Ground state of 8 particles with the Yukawa repulsion exp(−r)/r on a ring torus

8 identical classical particles lie on the torus (ρ − 1.25)² + z² = 1 (ρ is the distance from the z axis). Each of the 28 pairs adds v = exp(−r)/r, with r the straight-line distance. Enclose the lowest energy E₀ over all configurations.

Bounds are rounded outwards (lower ones down, upper ones up). Gaps come from the printed bounds.

The tangent in r² at r = 3.4 gives v ≥ 0.03141 − 0.0018681r² (rounded outwards). All points lie in a ball of squared radius 5.0625, so Σ_pairs r² ≤ 324, and E₀ ≥ 0.274. A regular 8-gon at ρ = 2.25 has the distances 1.722, 3.182, 4.157, 4.5. Unrounded, they give v = 0.1038, 0.01304, 0.003764, 0.002469, so E₀ ≤ 0.975.

The best of 600 numerical descents (point group D4d), with its particles grouped by place on the meridian, and with distances and energies from the unrounded positions:
particles | ρ | z | azimuths φ (°) | nearest r | Σv within
4 | 1.909 | 0.752 | 0 90 180 270 | 2.097 | 0.111043
4 | 1.909 | −0.752 | 45 135 225 315 | 2.097 | 0.111043
Pairs between rows add 0.513742. The total, verified and rounded up, gives E₀ ≤ 0.73583.

Let K(x, x′) = Σ_m K_m(s, s′) cos m(φ − φ′), s being the place on the meridian. If each K_m is a positive semidefinite form in a few functions of s, then Σ_ij K, with i = j included, is a sum of squares. Subtracting it and sharing the one-body terms among the pairs gives E₀ ≥ 28 min [v − 2K(x, x′) + W(x) + W(x′)] with W = −K(x, x)/7. With functions adapted to the trial configuration above, a semidefinite program picks K at sampled positions, and the minimum is then bounded rigorously on small cells that cover all positions. Its dual, the relaxed optimum, is a pair distribution that no configuration need have. The table gives its (uncertified) particle count and mean z in zones cut midway between the rows above. Gaps are relative to 8a|v′(a)| = 1.45, with a = 2.10 the median nearest distance.
functions for m = 0, 1, … | relaxed optimum | lower bound | gap | seconds
3 1 1 | 3.83 at 0.58, 4.17 at −0.54 | 0.525 | 15% | 6.7
4 2 1 1 | 4.02 at 0.65, 3.98 at −0.66 | 0.6940 | 2.9% | 5.9
6 3 3 2 1 | 4 at 0.75, 4 at −0.75 | 0.73561 | 0.015% | 6.9

A harmonic costs nothing on a thin ring where its own sum vanishes. On the trial's first row of 4, the unrounded angles give Σ_ij cos m(φ − φ′) = 0, 0, 0, 16 for m = 1 to 4. Most of the best kernel's gap of 0.00022 is lost in passing from sampled positions to whole cells.

In all, 0.73561 ≤ E₀ ≤ 0.73583, a gap of 0.015% against the tangent's 32%.